A particle in a convex octagon

The vertices are A(6, 0), B(9, 1), C(10, 9), D(7, 10), E(3, 9), F(2, 8), G(1, 6) and H(0, 1). Bound the lowest eigenvalue λ of the continuum −∇² with hard walls.

Bounds are rounded outwards (lower ones down, upper ones up), and mean energies are rounded up. Gaps and errors come from the printed bounds.

Each side has a linear function d that vanishes on it, and a point's distance from it is d/|∇d|.

side | function | length | value at (5, 5) | length/distance
AB | d₁ = 3y + 6 − x | √10 | 16 | 5/8
BC | d₂ = y + 71 − 8x | √65 | 36 | 65/36
CD | d₃ = 37 − x − 3y | √10 | 17 | 10/17
DE | d₄ = x + 33 − 4y | √17 | 18 | 17/18
EF | d₅ = x + 6 − y | √2 | 6 | 1/3
FG | d₆ = 2x + 4 − y | √5 | 9 | 5/9
GH | d₇ = 5x + 1 − y | √26 | 21 | 26/21
HA | d₈ = x + 6y − 6 | √37 | 29 | 37/29

The area is S = 76, the perimeter P = 33.342, and the last column adds up to Q = 7.3661. As 31d₂ + 49d₇ + 3d₈ = 2232, the inradius is R ≤ 2232/(31√65 + 49√26 + 3√37) ≤ 4.309. With j = 2.4048255… the first zero of J₀, the classical inequalities for convex regions give:

name | inequality | bound
Hersch | λ ≥ (π/2R)² | 0.1328
Makai | λ ≥ (πP/4S)² | 0.1187
Faber–Krahn | λ ≥ πj²/S | 0.2390
Pólya–Szegő | λ ≤ j²Q/2S | 0.2803
Pólya | λ ≤ (πP/2S)² | 0.4749

Next, |∇ψ|² = (∂yψ)² + (∂xψ)². The longest chords in these directions are (39/4)×(0, 1) (between A and (6, 39/4)) and 9×(1, 0) (between H and B). On a chord t×v, the squared derivative along v costs at least π²/t², so λ ≥ π²(16/1521 + 1/81) ≥ 0.2256.

Barta's bound is the infimum of −∇²φ/φ for a positive φ. With φ = d₁^0.2 d₂^0.9 d₃^0.6 d₄^0.4 d₆^0.1 d₇^0.9 d₈^0.8 that ratio is

1.6/d₁² + 5.85/d₂² + 2.4/d₃² + 4.08/d₄² + 0.45/d₆² + 2.34/d₇² + 5.92/d₈² − 3.96/(d₁d₂) + 1.92/(d₁d₃) + 2.08/(d₁d₄) + 0.2/(d₁d₆) + 2.88/(d₁d₇) − 5.44/(d₁d₈) − 5.4/(d₂d₃) + 8.64/(d₂d₄) + 3.06/(d₂d₆) + 66.42/(d₂d₇) + 2.88/(d₂d₈) − 5.28/(d₃d₄) − 0.12/(d₃d₆) + 2.16/(d₃d₇) + 18.24/(d₃d₈) − 0.48/(d₄d₆) − 6.48/(d₄d₇) + 14.72/(d₄d₈) − 1.98/(d₆d₇) + 0.64/(d₆d₈) + 1.44/(d₇d₈).

Exact Bernstein coefficients on 11 triangles show it to be at least 0.186. At (5, 5.2), where d = (16.6, 36.2, 16.4, 17.2, 5.8, 8.8, 20.8, 30.2), it is 0.1871. This bound is below Faber–Krahn's.

Crouzeix–Raviart elements prove λ₂ ≥ 0.577, so Temple's bound is mean − variance/(0.577 − mean). The trial states are d₁d₂d₃d₄d₅d₆d₇d₈ times a polynomial. The mean energy and variance below belong to the polynomial that is best for Temple, and Rayleigh's upper bound has its own.

degree | terms | mean | variance | Temple | Rayleigh | gap/Rayleigh | time
0 | 1 | 0.3654 | 0.0896 | no bound | 0.3654 | – | 20 ms
1 | 3 | 0.3226 | 0.05986 | 0.0873 | 0.3175 | 73% | 20 ms
2 | 6 | 0.3062 | 0.04717 | 0.1320 | 0.2872 | 54% | 20 ms
4 | 15 | 0.2988 | 0.0401 | 0.1546 | 0.2681 | 42% | 30 ms
6 | 28 | 0.2945 | 0.0352 | 0.1698 | 0.2609 | 35% | 60 ms
8 | 45 | 0.29117 | 0.031463 | 0.1810 | 0.2578 | 30% | 0.1 s

Lehmann–Goerisch with 1221 quintic finite-element functions gives 0.2547814 ≤ λ ≤ 0.2547816. Measured from the latter, Temple's error at degree 8 is about 24 times Rayleigh's. At G, with 164.7°, ψ grows as r^1.09, but these polynomials as r².